The saturation field of a spin-½ Heisenberg strip with two sites, three triangles and one square per cell

Each cell n ∈ ℤ has spins aₙ and bₙ of length ½ (ħ = 1), and

H = H₀ − h Sᶻ_total, with H₀ = Σₙ [0.5 (aₙ·bₙ + bₙ·aₙ₊₁) + aₙ·aₙ₊₁ + aₙ·aₙ₊₂ + bₙ·bₙ₊₁].

Bracket h_sat, the least h at which the polarized state is a ground state.

Upper bounds are rounded up.

The polarized state has ⟨H₀⟩ = 2 × 0.5 × 1/4 + 3 × 1/4 = 1 per cell. A magnon (one spin lowered by a step) of momentum k costs an eigenvalue of h + T, where the Hermitian matrix T has

T_aa = −2.5 + cos k + cos 2k, T_bb = −1.5 + cos k, T_ab = 0.25 (1 + e^(−ik)).

With u = cos k, det(h + T) = h² + 2u²h + 2uh − 5h + 2u³ − 2u² − 5.125u + 5.125. This is h(h − 1) at k = 0 and (h − 2.5)² at k = π. Over all k, the largest root in h occurs at k ≈ 0.577π. Below it a magnon lowers the energy, so h_sat ≥ h₁ ≈ 3.67392.

For each spin let ν = ½ − Sᶻ and β = S⁺. Then, summing the quadratic form over sites, H = const + β†(h + T)β + V, with

V = Σₙ [0.5 [ν(aₙ)ν(bₙ) + ν(bₙ)ν(aₙ₊₁)] + ν(aₙ)ν(aₙ₊₁) + ν(aₙ)ν(aₙ₊₂) + ν(bₙ)ν(bₙ₊₁)].

Every part is nonnegative at h₁, so h_sat = h₁ exactly.

For comparison, H is the sum of the translates of

K = (1/4) (a₁·b₁ + a₂·b₂ + b₁·a₂ + b₂·a₃) + (1/2) (a₁·a₂ + a₂·a₃) + a₁·a₃ + b₁·b₂ − h[(1/3) (aᶻ₁ + aᶻ₂ + aᶻ₃) + (1/2) (bᶻ₁ + bᶻ₂)],

whose polarized state lies below all its states with 1, 2, 3 and 4 magnons beyond h ≈ 4.181, 3.035, 2.166 and 0.908 respectively (no larger number needs more than the highest of these), so h_sat ≤ 4.181. Adding to K the best terms that cancel between translates gives 3.67393.

With coupling g on aₙ·aₙ₊₁ + aₙ·aₙ₊₂ + bₙ·bₙ₊₁, the cluster a₁…a₄ confirms each h₁ as h_sat to 0.00001:

g | h₁ | reached at
−1 | 1 | k = 0
0.25 | 1.4396 | k ≈ 0.539π
0.5 | 2.1550 | k ≈ 0.568π
1.5 | 5.2205 | k ≈ 0.579π
2 | 6.7749 | k ≈ 0.580π
3 | 9.8916 | k ≈ 0.580π